Stark shift of 2,3-dibromopropene at 1 kV/cm

Treat 2,3-dibromopropene (SMILES C=C(Br)CBr), with the dihedral C–C–C–Br near 110°, as a rigid rotor with principal axes a, b and c, ignoring nuclear spin and any torsion or inversion (whose tunnelling can average away a component of a real dipole). Its calculated dipole (B3LYP/def2-SVPD) is 0.49 D along the a axis, 2.15 D along the b axis and 0.77 D along the c axis. With no angular momentum about the field, a state is a function of the field's direction n = (x, y, z) in the frame (a, b, c). In GHz, with its rounded rotational constants, a coupling of 0.5034 per D·kV/cm and L = −i n×∇ on the unit sphere,

H = 3.59 L_x² + 0.852 L_y² + 0.724 L_z² − 0.25x − 1.08y − 0.39z.

Bound its lowest eigenvalue E, and how well 1 kV/cm orients the dipole. All claims are about this model, not about experiment.

Bounds, including derived ones and any figure marked "at least", are rounded outwards (lower ones down, upper ones up), and the field term's minimum is rounded down. Gaps and percentages come from the printed bounds.

The field term alone gives E ≥ −1.17516. To use the kinetic energy, take Barta's bound E ≥ min Hψ/ψ with ψ = exp(k·n). The linear part of this local energy is (1.576k_x − 0.25)x + (4.314k_y − 1.08)y + (4.442k_z − 0.39)z, and the rest is −3.59(n×k)_x² − 0.852(n×k)_y² − 0.724(n×k)_z². Cancelling the linear part, with k ≈ (0.159, 0.25, 0.0878), proves E ≥ −0.274. The better choice k = (0.12, 0.22, 0.0774) has

Hψ/ψ ≈ −0.0609x − 0.1309y − 0.0462z − 0.0401x² + 0.0382xy + 0.0158xz − 0.0319y² + 0.1223yz − 0.186z².

Add 0.208(x² + y² + z² − 1), which is zero, and complete the squares:

0.1679(x + 0.1139y + 0.04714z − 0.1813)² + 0.1739(y + 0.3464z − 0.3565)² + 0.0007409(z − 0.2526)² − 0.2357.

Done in exact fractions, this gives E ≥ −0.236.

From above, k = (0.15, 0.245, 0.086) has |⟨n⟩| = coth 2|k| − 1/(2|k|) = 0.1952770, with |k| = 0.2998683, and energy (0.1952770/0.2998683)(0.788·0.15² + 2.157·0.245² + 2.221·0.086² − 0.25·0.15 − 1.08·0.245 − 0.39·0.086). Hence E ≤ −0.11201.

For a convergent ladder, keep the spherical harmonics up to J, and within the rest replace the field term by its minimum, about −1.17516. That lowers H and leaves only shell J + 1 coupled; higher shells lie above 0.724(J + 2)(J + 3) − 1.17516. At J = 0 the coupled levels solve E = −0.25²/[3(0.401 − E)] − 1.08²/[3(3.139 − E)] − 0.39²/[3(3.267 − E)], and the bound is the least of all these.

J | lower | Ritz (upper) | gap/|E| | time
0 | −0.17 | 0 | 151% | 4 ms
1 | −0.1127 | −0.1113 | 1.2% | 4 ms
2 | −0.1124199 | −0.1124163 | 0.0032% | 4 ms
3 | −0.11241949 | −0.11241947 | 1.8×10⁻⁵% | 5 ms

So the exponentials miss E by 110% from below and 0.36% from above, and the ladder passes them at J = 0 and J = 2. Second-order perturbation theory, −(0.25²/1.576 + 1.08²/4.314 + 0.39²/4.442)/3 = −0.11476, is too low by at least 0.0023. Harmonic libration about the field, with quanta 1.318 and 2.854, gives half their sum less 1.17516, or 0.9108, too high by at least 1.0. Taken alone, the dipole along a gives [−0.013139, −0.013138], the dipole along b gives [−0.088943, −0.088942] and the dipole along c gives [−0.011395, −0.011394]; their sum is too low by at least 0.0010.

E is concave in the field, and its slope against the relative field is −√(0.25² + 1.08² + 0.39²)⟨cos⟩, for the angle between dipole and field. At 0.99 and 1.01 kV/cm it is at least −0.110226 and −0.114634, against at most −0.112419 midway. So (−0.110226 + 0.112419)/0.01 ≤ √(0.25² + 1.08² + 0.39²)⟨cos⟩ ≤ (−0.112419 + 0.114634)/0.01, and for 2,3-dibromopropene ⟨cos⟩ lies in [0.1866, 0.1885]. The last Ritz state has ⟨n⟩ = (0.098, 0.161, 0.056), uncertified, for a dipole along (0.213, 0.919, 0.332). The next eigenvalue of this H, 1.576 above E without a field, lies in [1.537556, 1.537558] by the last row's matrices, which is 1.64997 to 1.64998 above it.

Gaps and ratios use the printed bounds unless stated. Intermediate decimals and uncertified values are each rounded from full precision, but the libration estimate uses the printed ones. The comparisons with E use the table's best bounds, which are tighter than the worked exponentials'.